Quantum bond vibrations in a C₂₀H₁₄ skeleton with two six-membered rings, one seven-membered ring and one eight-membered ring

In a Su–Schrieffer–Heeger model without Coulomb terms, 20 π electrons in all, each of spin ½, move on 20 carbon atoms, bonded along 1–2–3–4–5–6–7–1, 3–16–15–14–13–4, 5–8–9–10–11–12–13, 9–20–19–18–17–10. The one-electron matrix h has −t on each of the 23 bonds, and each t is the coordinate of its own untruncated oscillator, with the potential (t − 1)²/κ and the quantum ω. In units of an unstrained bond's hopping, κ = 0.8 and ω = 0.05. Enclose the ground energy E, counted from the free oscillators' zero-point energy.

Bounds are rounded outwards (lower ones down, upper ones up), and both terms of a bond's energy are rounded so as to lower it. The tables' gaps come from the printed numbers.

At t = 1, det(x + h) = (x − 1)(x¹⁹ + x¹⁸ − 22x¹⁷ − 22x¹⁶ + 199x¹⁵ + 199x¹⁴ − 961x¹³ − 963x¹² + 2687x¹¹ + 2713x¹⁰ − 4389x⁹ − 4517x⁸ + 3966x⁷ + 4270x⁶ − 1665x⁵ − 2027x⁴ + 150x³ + 346x² + 23x − 9). The occupied Hückel levels are −2.452, −2.186, −1.838, −1.621, −1.448, −1.252, −1.139, −1.000, −0.522, −0.134, which give −27.184. A Lewis structure that doubles 1–2, 3–16, 4–13, 5–8, 6–7, 9–20, 10–17, 11–12, 14–15, 18–19, at t = 1.8, gives E ≤ −10·2.8 = −28.

At any geometry the electrons' energy is at least −tr|X|, with X = h − μ, and tr|X| ≤ tr(A + XA⁻¹X)/2 for every matrix A > 0. That is quadratic in the t's, so H lies above a set of softened harmonic oscillators. For μ = 0 and a diagonal A, each atom adds −A/2. A bond gains −ct², with c the mean of 1/A on its two atoms, and its ground energy is −c/(1 − κc) + (ω/2)(√(1 − κc) − 1).
A = 2.3, as in McClelland's bound, gives E ≥ −20·1.15 − 23(0.6667 + 0.0049) = −38.4468. Better, take A = 2.2 on the 14 atoms with two bonds and 2.6 on the six atoms with three bonds:
nine bonds of type 2–2: c = 5/11, 1 − κc = 7/11, energy −0.7143 − 0.0051
ten bonds of type 2–3: c = 60/143, 1 − κc = 95/143, energy −0.6316 − 0.0047
four bonds of type 3–3: c = 5/13, 1 − κc = 9/13, energy −0.5556 − 0.0042
So E ≥ −(14·2.2 + 6·2.6)/2 − 9·0.7194 − 10·0.6363 − 4·0.5598 = −38.2768.

From above, relaxing the bonds to t = 1 + κp, with p the bond order, moves the levels to −3.54, −3.21, −2.74, −2.39, −2.19, −1.81, −1.68, −1.51, −0.92, −0.43, at an elastic cost of 6.880. From the unrounded levels, that determinant gives E ≤ −33.951, and mixing in states with one phonon and one electron–hole pair gives E ≤ −33.992 (50 ms). The unrounded levels' HOMO–LUMO gap goes from 0.409 to 1.032. The tables give upper minus lower bound relative to the upper bound's gain over Hückel, here 6.808. The choice A = |X|, with μ at the Fermi level, makes the inequality exact at one geometry. At the relaxed one its diagonal is 1.98, 1.91, 2.28, 2.17, 2.24, 1.92, 1.96, 1.80, 2.27, 2.24, 1.94, 1.93, 2.27, 1.95, 2.04, 1.95, 1.99, 2.01, 2.02, 1.97. The first two rows are worked above, and each later bound is a separate certificate with a full matrix A.
A | E ≥ | gap
a number | −38.4468 | 65%
by number of bonds | −38.2768 | 63%
|X| with every t ≈ 1.47 | no bound: the oscillators are unstable | undefined
|X| at the relaxed geometry | −34.140 | 2.2%
optimized (0.2 s) | −34.138 | 2.1%

At the relaxed geometry the comparison potential touches the true one and is convex, so for classical nuclei that geometry is the global minimum (to 10⁻⁶ in energy). The optimized A leaves frequencies of 0.43 to 0.83 times ω. Against the determinant it loses 0.187, 1.0% of that in the potential's minimum and 99.0% in zero-point energy, while the phonon admixture gains 0.041. Uncertified:
bonds | Hückel p | relaxed t | mean t in the lower bound
1–2 | 0.75 | 1.67 | 1.66
1–7 | 0.54 | 1.34 | 1.35
2–3 | 0.48 | 1.31 | 1.32
3–4 | 0.57 | 1.48 | 1.48
3–16 | 0.57 | 1.47 | 1.47
4–5 | 0.39 | 1.26 | 1.27
4–13 | 0.56 | 1.47 | 1.46
5–6 | 0.51 | 1.33 | 1.34
5–8 | 0.69 | 1.63 | 1.61
6–7 | 0.74 | 1.66 | 1.65
8–9 | 0.46 | 1.30 | 1.32
9–10 | 0.53 | 1.46 | 1.45
9–20 | 0.61 | 1.51 | 1.50
10–11 | 0.42 | 1.27 | 1.28
10–17, 13–14 | 0.63 | 1.52 | 1.51
11–12 | 0.82 | 1.71 | 1.70
12–13 | 0.41 | 1.26 | 1.27
14–15 | 0.64 | 1.51 | 1.51
15–16 | 0.69 | 1.55 | 1.55
17–18 | 0.66 | 1.52 | 1.53
18–19 | 0.65 | 1.53 | 1.52
19–20 | 0.67 | 1.53 | 1.53

one change | range of relaxed t | E ≥, relaxed A | E ≥, optimized A | E ≤ | gap
ω = 0.03 | as above | −34.065 | −34.064 | −33.976 | 1.3%
ω = 0.3 | as above | −35.083 | −35.019 | −34.169 | 12%
ω = 0.5 | as above | −35.836 | −35.676 | −34.285 | 20%
ω = 1 | as above | −37.721 | −37.189 | −34.517 | 36%
κ = 0.1 | 1.04 to 1.08 | −28.052 | −28.051 | −28.025 | 3.1%
κ = 0.2 | 1.07 to 1.17 | −28.918 | −28.918 | −28.869 | 2.9%
κ = 0.3 | 1.11 to 1.26 | −29.785 | −29.784 | −29.715 | 2.7%
κ = 1.2 | 1.35 to 2.09 | −37.660 | −37.657 | −37.468 | 1.8%
κ = 1.5 | 1.42 to 2.38 | −40.323 | −40.320 | −40.105 | 1.7%